23 + 4 unequal charges on the sphere S² with the Riesz repulsion 1/r²

27 classical particles lie on the unit sphere in ℝ³: 23 of kind A with charge q = 1 and 4 of kind B with charge q = 10. A pair at chord distance r has the energy qq′ times 1/r². Enclose the lowest total energy E₀.

Bounds are rounded outwards (lower ones down, upper ones up). Unless stated otherwise, gaps come from the printed bounds.

With t = x·y = 1 − r²/2, two unit charges have f(t) = 1/(2 − 2t). The zonal polynomials of S² are P₁ = t, P₂ = (3t² − 1)/2, P₃ = (5t³ − 3t)/2, P₄ = (35t⁴ − 30t² + 3)/8, … By the addition theorem, Σ_ij z_i z_j P_k(t_ij) ≥ 0 for any weights z.

First take z = q. Then any h = Σ c_k P_k ≤ f with c₁, c₂, … ≥ 0 gives E₀ ≥ [3969c₀ − 423h(1)]/2, as Σq = 63 and Σq² = 423. That is the Delsarte–Yudin problem for M = 441/47 ≈ 9.383 equal particles. If their low multipoles vanished, a particle's partners would have Σ t^j = M⟨t^j⟩ − 1, with the uniform average ⟨t^j⟩, that is −1, 2.1277, −1, 0.8766, −1, … The best h of degree m touches f at the nodes t of their Gauss or Radau rule, with weights w, and proves 211.5 Σ w f. The table uses the unrounded t and w.
m | t (w) | f(t) | lower bound
1 | −0.119 (8.38) | 0.4467 | 792
2 | −1 (1.98), 0.153 (6.4) | 0.2500, 0.5901 | 903
3 | −0.680 (3.63), 0.308 (4.76) | 0.2977, 0.7227 | 955
4 | −1 (0.29), −0.628 (3.48), 0.319 (4.62) | 0.2500, 0.3071, 0.7337 | 957

A single h touches f at the same t for all pairs, whatever their charges. Instead give pairs of the kinds a and b their own h_ab = c_ab + Σ G_k[a, b] P_k ≤ f. If the matrices G_k are positive semidefinite, each multipole term T_k = ½ Σ_ij q_i q_j G_k[a_i, a_j] P_k(t_ij) is nonnegative, and E is a constant plus Σ_pairs qq′(f − h_ab) + Σ T_k. A certificate of degree 4, checked in interval arithmetic, is
h_AA = 0.8277 + 1.3 P₁ + 1.184 P₂ + 0.906 P₃ + 0.444 P₄
h_AB = 0.7599 + 0.907 P₁ + 0.605 P₂ + 0.283 P₃ + 0.075 P₄
h_BB = 0.6489 + 0.633 P₁ + 0.31 P₂ + 0.089 P₃ + 0.013 P₄
The G_k pass an exact positivity test, with determinants 0.00025, 0.0010, 0.00055, 0.00015. The constant is qq′c_ab for each pair, less ½q² Σ_k G_k[a, a] for each particle:
E₀ ≥ 253 × 0.8277 + 920 × 0.7599 + 600 × 0.6489 − 11.5 × 3.834 − 200 × 1.045 = 1044.7651.

Semidefinite programs give the best certificates. The middle columns are the dual optimum's nearest shell with at least 0.05 partners, as t (partners), and are uncertified.
degree | A around A | A around B | B around B | lower bound | seconds
1 | 0.065 (22) | −0.081 (23) | −0.25 (3) | 800 | 0.06
2 | 0.407 (18.37) | 0.204 (16) | −0.067 (2.68) | 927 | 0.1
4 | 0.726 (9.11) | 0.416 (11.44) | 0.003 (2.15) | 1046.2 | 0.2
6 | 0.804 (5.11) | 0.501 (11.36) | −0.072 (1.08) | 1082.1 | 0.3
9 | 0.842 (3.41) | 0.559 (9.35) | −0.333 (3) | 1099.60 | 0.4
15 | 0.84 (3.43) | 0.569 (8.82) | −0.329 (2.95) | 1100.19 | 0.8
24 | 0.84 (3.43) | 0.569 (8.82) | −0.327 (2.93) | 1100.20 | 1.2

The best of 800 numerical descents (point group Cs) has its nearest pairs in these ranges (up to four in a row).
pairs | t (partners) | energy of all such pairs
A around A | 0.88 to 0.82 (3.22), 0.76 (0.17), 0.58 to 0.36 (3.74), 0.27 (0.17) | 229.45
A around B | 0.62 to 0.47 (9), 0.24 to 0.13 (5.25), −0.2 (0.5), −0.28 to −0.38 (2.5) | 647.35
B around B | −0.28 to −0.38 (3) | 225.40
So 1100.20 ≤ E₀ ≤ 1102.20. Relative to the upper bound, the gap is 13% with a single h of degree 4, and with matrices 27% at degree 1, 16% at 2, 5.1% at 4, 1.8% at 6, 0.24% at 9, 0.18% at 15 and 0.18% at 24.

From unrounded values, the last gap comes from f − h on AA pairs (21%), f − h on AB pairs (17%), T₉ (11%), T₇ (8%) and other terms, each no larger (43% in all). In the degree-24 certificate, the top eigenvectors of G₁, G₂, …, times the charges, weight a B 5.88, 4.16, 2.54, 1.08, −0.11, −0.95, −1.36, −1.31 times as much as an A, against the charge ratio 10.